How much do the electrons of Th²⁸⁺ repel?

The thorium ion Th²⁸⁺ has 62 electrons and a fixed nucleus, with H = Σᵢ(−½∇ᵢ² − 90/rᵢ) + W (continuum, nonrelativistic, atomic units), where W sums 1/rᵢⱼ over 1891 pairs. Bound ⟨W⟩ and ⟨Σ1/rᵢ⟩ in an exact ground state, of energy E.

Bounds are rounded outwards (lower ones down, upper ones up). The gap and percentages come from the printed numbers.

The Hartree–Fock determinant [Kr] 4d¹⁰ 4f¹⁴ 5s² ¹S gives E ≤ −24030. So for any number t, a lower bound L on H + tW gives, in the ground state, t⟨W⟩ ≥ L − E ≥ L + 24030. Smearing the 62 electrons to Gaussians of width s lowers their repulsion, and their difference from a screening charge (charges q shaped like exp(−r²/a²)) has a positive Coulomb energy. Dropping that square gives Onsager's inequality W ≥ Σᵢu(rᵢ) − D, with u(r) = maxₛ[Σq erf(r/√(a² + s²))/r − 1/(√(2π)s)] and D = ΣΣqq′/√(π(a² + a′²)). That leaves independent electrons, whose lowest levels we add up. At t = 0, (q, a) = (1.9, 0.017), (5.9, 0.048), (16.7, 0.12), (37.1, 0.32) gives D ≤ 7478.35 (the unrounded sum of self-energies near 84.7, 289, 927, 1716 and cross terms near 248, 295, 248, 860, 763, 2046). At a few radii, with one term for each Gaussian and the smeared electron's self-energy last, adding the terms as rounded:

r | best s | u(r) | screened charge 90 − ru
0.01 | 0.012 | 96 + 133 + 156 + 131 − 33 = 483 | 85.2
0.03 | 0.017 | 58 + 117 + 152 + 130 − 23 = 434 | 77.0
0.1 | 0.036 | 19.0 + 57.9 + 123.8 + 125.9 − 11.1 = 315.5 | 58.5
0.3 | 0.087 | 6.3 + 19.7 + 55.4 + 98.8 − 4.6 = 175.6 | 37.3
1 | 0.39 | 1.90 + 5.90 + 16.69 + 36.91 − 1.02 = 60.38 | 29.6

Lower bounds on the filled levels of −½∇² − 90/r + u are 1s² −3584.24, 2s² −647.22, 2p⁶ −628.51, 3s² −184.42, 3p⁶ −174.94, 3d¹⁰ −156.78, 4s² −66.75, 4p⁶ −62.32, 4d¹⁰ −53.93, 4f¹⁴ −42.32, 5s² −32.93, so E ≥ −16925.32 − 7478.35 ≥ −24404. That gap, 374 or 1.6% of the upper bound's size, gets divided by t, so t can't be small, while a large t distorts the atom.

The ground state's kinetic energy is |E| (virial theorem), so rescaling it gives the sharper 2|E| − t⟨W⟩ ≤ 2√(|E||L|). As |E| − √(|E||L|) grows with |E| here, 24030 may stand for |E|. The table shows both versions.

t | L | ⟨W⟩, plain | ⟨W⟩, rescaled
−1 | −32724 | ≤ 8694 | ≤ 8025
−0.95 | −32247 | ≤ 8650 | ≤ 8015
−0.7 | −29954 | ≤ 8463 | ≤ 7998
−0.5 | −28234 | ≤ 8408 | ≤ 8070
−0.3 | −26620 | ≤ 8634 | ≤ 8413
−0.2 | −25854 | ≤ 9120 | ≤ 8954
−0.1 | −25114 | ≤ 10840 | ≤ 10721
0.1 | −23723 | ≥ 3070 | ≥ 3079
0.2 | −23073 | ≥ 4785 | ≥ 4833
0.3 | −22455 | ≥ 5250 | ≥ 5338
0.5 | −21351 | ≥ 5358 | ≥ 5516
0.7 | −20431 | ≥ 5141 | ≥ 5349
1 | −19328 | ≥ 4702 | ≥ 4957

At t = −0.7, with u and D multiplied by 0.3, (q, a) = (1.8, 0.016), (7.2, 0.048), (17.1, 0.12), (35.5, 0.23) gives 0.3D ≤ 2850.37 (the unrounded sum of self-energies near 24.2, 129, 292, 656 and cross terms near 86.7, 86.1, 93.8, 322, 368, 792) and, per electron, the lower bounds 1s² −3888.46, 2s² −884.59, 2p⁶ −878.04, 3s² −356.66, 3p⁶ −352.89, 3d¹⁰ −345.82, 4s² −187.65, 4p⁶ −185.52, 4d¹⁰ −181.52, 4f¹⁴ −176.04, 5s² −115.82, so H + tW ≥ −27103.02 − 2850.37 ≥ −29954. Hence ⟨W⟩ ≤ 2(24030 − √(24030 × 29954))/(−0.7) ≤ 7998.

At t = 0.5, with u and D multiplied by 1.5, (q, a) = (2.7, 0.02), (11.2, 0.071), (21.6, 0.21), (23.6, 0.65) gives 1.5D ≤ 8239.74 (the unrounded sum of self-energies near 218, 1057, 1330, 513 and cross terms near 694, 468, 166, 1847, 684, 1263) and, per electron, the lower bounds 1s² −3441.11, 2s² −545.15, 2p⁶ −519.45, 3s² −119.20, 3p⁶ −107.52, 3d¹⁰ −85.07, 4s² −23.47, 4p⁶ −18.88, 4d¹⁰ −10.56, 5s² −2.87, 5p⁶ −1.76, 6s² −0.74, 5d⁶ −0.56, so H + tW ≥ −13110.40 − 8239.74 ≥ −21351. Hence ⟨W⟩ ≥ 2(24030 − √(24030 × 21351))/0.5 ≥ 5516.

So 5516 ≤ ⟨W⟩ ≤ 7998, around the determinant's 7213. The width is 34% of that value and 6.6 times the energy gap, and rescaling removed 19% of the plain interval. The virial theorem also gives 90⟨Σ1/rᵢ⟩ = ⟨W⟩ + 2|E|, so ⟨Σ1/rᵢ⟩ is between (5516 + 48060)/90 ≥ 595 and (7998 + 48808)/90 ≤ 632. The determinant has 2 × 89.4 + 2 × 21.2 + 6 × 21.2 + 2 × 8.4 + 6 × 8.3 + 10 × 8.3 + 2 × 3.8 + 6 × 3.7 + 10 × 3.6 + 14 × 3.4 + 2 × 1.9 ≈ 615, subshell by subshell. The ratio of repulsion to nuclear attraction, ⟨W⟩/(⟨W⟩ + 2|E|), lies between 0.101 and 0.143.